Overlapping pair projectors on a triangle with a tail

Each site has d states, and Pᵢⱼ projects two sites on the pair state (i,j) = Σₖ|kk⟩/√d. Enclose the lowest eigenvalue E₀ of
  (a) H = −3P₁₂ − 4P₁₃ − 4P₂₃ − P₃₄, with d = 4
  (b) H = −4P₁₂ − 4P₁₃ − 3P₂₃ − 2P₃₄, with d = 5
  (c) H = −3P₁₂ − 2P₁₃ − 2P₂₃ − 3P₃₄, with d = 5
  (d) H = −2P₁₂ − P₁₃ − P₂₃ − P₃₄, with d = 5

Bounds, including intermediate ones, are rounded outwards (lower ones down, upper ones up). Percentages come from the rounded numbers as printed.

(a) Giving each term its own lowest eigenvalue, E₀ ≥ −12. Two projectors that share a site obey PP′P = P/d², so their ranges overlap by 1/d. Divide each bond's coupling into weights w for its two ends. Around one site, Σ wP is then at most the top eigenvalue of the Gram matrix with diagonal w and other entries √(ww′)/d. That matrix is diagonal plus rank one, so a number λ, no less than any w, is at least that eigenvalue if Σ w/(dλ − (d − 1)w) ≤ 1. Split −H into the left sides of
  (3/2)P₁₂ + (3/2)P₁₃ ≤ 1.875, as 1.5/3 + 1.5/3 = 1
  (3/2)P₁₂ + (3/2)P₂₃ ≤ 1.875, as 1.5/3 + 1.5/3 = 1
  (5/2)P₁₃ + (5/2)P₂₃ + P₃₄ ≤ 3.27, as 2.5/5.58 + 2.5/5.58 + 1/10.08 ≤ 0.9953
So E₀ ≥ −7.02.

For an upper bound, take a + b + c with a = (1,2)(3,4), b = (1,3)(2,4), c = (1,4)(2,3). Two such products, drawn together, form loops, and overlap by d^(loops − pairs). Pᵢⱼ multiplies that by 1 if i and j are an odd number of steps apart on a loop, by 1/d if an even number, and by 1/d² if on different loops. So
  ⟨a|H|a⟩ = −(4 + 8/16) = −9/2
  ⟨a|b⟩ = 1/4, ⟨a|H|b⟩ = −(1/4)(8 + 4/4) = −9/4
  ⟨a|c⟩ = 1/4, ⟨a|H|c⟩ = −(1/4)(8 + 4/4) = −9/4
  ⟨b|H|b⟩ = −(4 + 8/16) = −9/2
  ⟨b|c⟩ = 1/4, ⟨b|H|c⟩ = −(1/4)(8 + 4/4) = −9/4
  ⟨c|H|c⟩ = −(4 + 8/16) = −9/2
and ⟨H⟩ = [−9/2 + 2·(−9/4) + 2·(−9/4) − 9/2 + 2·(−9/4) − 9/2]/[1 + 2·(1/4) + 2·(1/4) + 1 + 2·(1/4) + 1] = −6.

Hence −7.02 ≤ E₀ ≤ −6, a gap of 19% of the trial energy's depth below the spectrum's mean (at −3/4). Numerically (uncertified) E₀ ≈ −6.0000, so the lower bound has all of the slack.

(b) Term by term, E₀ ≥ −13. Split −H into the left sides of
  (5/2)P₁₂ + 2P₁₃ ≤ 2.77, as 2.5/3.85 + 2/5.85 ≤ 0.9913
  (3/2)P₁₂ + P₂₃ ≤ 1.6, as 1.5/2 + 1/4 = 1
  2P₁₃ + 2P₂₃ + 2P₃₄ ≤ 2.8, as 2/6 + 2/6 + 2/6 = 1
So E₀ ≥ −7.17.

For an upper bound, take 5a + 2b + c with a = (1,2)(3,4), b = (1,3)(2,4), c = (1,4)(2,3). So
  ⟨a|H|a⟩ = −(6 + 7/25) = −157/25
  ⟨a|b⟩ = 1/5, ⟨a|H|b⟩ = −(1/5)(10 + 3/5) = −53/25
  ⟨a|c⟩ = 1/5, ⟨a|H|c⟩ = −(1/5)(9 + 4/5) = −49/25
  ⟨b|H|b⟩ = −(4 + 9/25) = −109/25
  ⟨b|c⟩ = 1/5, ⟨b|H|c⟩ = −(1/5)(7 + 6/5) = −41/25
  ⟨c|H|c⟩ = −(3 + 10/25) = −17/5
and ⟨H⟩ = [25·(−157/25) + 20·(−53/25) + 10·(−49/25) + 4·(−109/25) + 4·(−41/25) − 17/5]/[25 + 20·(1/5) + 10·(1/5) + 4 + 4·(1/5) + 1] = −154/23 ≤ −6.6956.

Hence −7.17 ≤ E₀ ≤ −6.6956, a gap of 7.7% of the trial energy's depth below the spectrum's mean (at −13/25). Numerically E₀ ≈ −6.6993, so the lower bound has over 99% of the slack.

(c) Term by term, E₀ ≥ −10. Split −H into the left sides of
  (3/2)P₁₂ + (1/2)P₁₃ ≤ 1.53, as 1.5/1.65 + 0.5/5.65 ≤ 0.9976
  (3/2)P₁₂ + (1/2)P₂₃ ≤ 1.53, as 1.5/1.65 + 0.5/5.65 ≤ 0.9976
  (3/2)P₁₃ + (3/2)P₂₃ + 3P₃₄ ≤ 3.25, as 1.5/10.25 + 1.5/10.25 + 3/4.25 ≤ 0.9986
So E₀ ≥ −6.31.

For an upper bound, take 4a + b with a = (1,2)(3,4), b = (1,3)(2,4). So
  ⟨a|H|a⟩ = −(6 + 4/25) = −154/25
  ⟨a|b⟩ = 1/5, ⟨a|H|b⟩ = −(1/5)(8 + 2/5) = −42/25
  ⟨b|H|b⟩ = −(2 + 8/25) = −58/25
and ⟨H⟩ = [16·(−154/25) + 8·(−42/25) − 58/25]/[16 + 8·(1/5) + 1] = −2858/465 ≤ −6.1462.

Hence −6.31 ≤ E₀ ≤ −6.1462, a gap of 2.9% of the trial energy's depth below the spectrum's mean (at −2/5). Numerically E₀ ≈ −6.2494, so the upper bound has 63% of the slack.

(d) Term by term, E₀ ≥ −5. Split −H into the left sides of
  P₁₂ + (1/2)P₁₃ ≤ 1.04, as 1/1.2 + 0.5/3.2 ≤ 0.9896
  P₁₂ + (1/2)P₂₃ ≤ 1.04, as 1/1.2 + 0.5/3.2 ≤ 0.9896
  (1/2)P₁₃ + (1/2)P₂₃ + P₃₄ ≤ 1.09, as 0.5/3.45 + 0.5/3.45 + 1/1.45 ≤ 0.9796
So E₀ ≥ −3.17.

For an upper bound, take 4a + b with a = (1,2)(3,4), b = (1,3)(2,4). So
  ⟨a|H|a⟩ = −(3 + 2/25) = −77/25
  ⟨a|b⟩ = 1/5, ⟨a|H|b⟩ = −(1/5)(4 + 1/5) = −21/25
  ⟨b|H|b⟩ = −(1 + 4/25) = −29/25
and ⟨H⟩ = [16·(−77/25) + 8·(−21/25) − 29/25]/[16 + 8·(1/5) + 1] = −1429/465 ≤ −3.0731.

Hence −3.17 ≤ E₀ ≤ −3.0731, a gap of 3.4% of the trial energy's depth below the spectrum's mean (at −1/5). Numerically E₀ ≈ −3.1247, so the upper bound has 53% of the slack.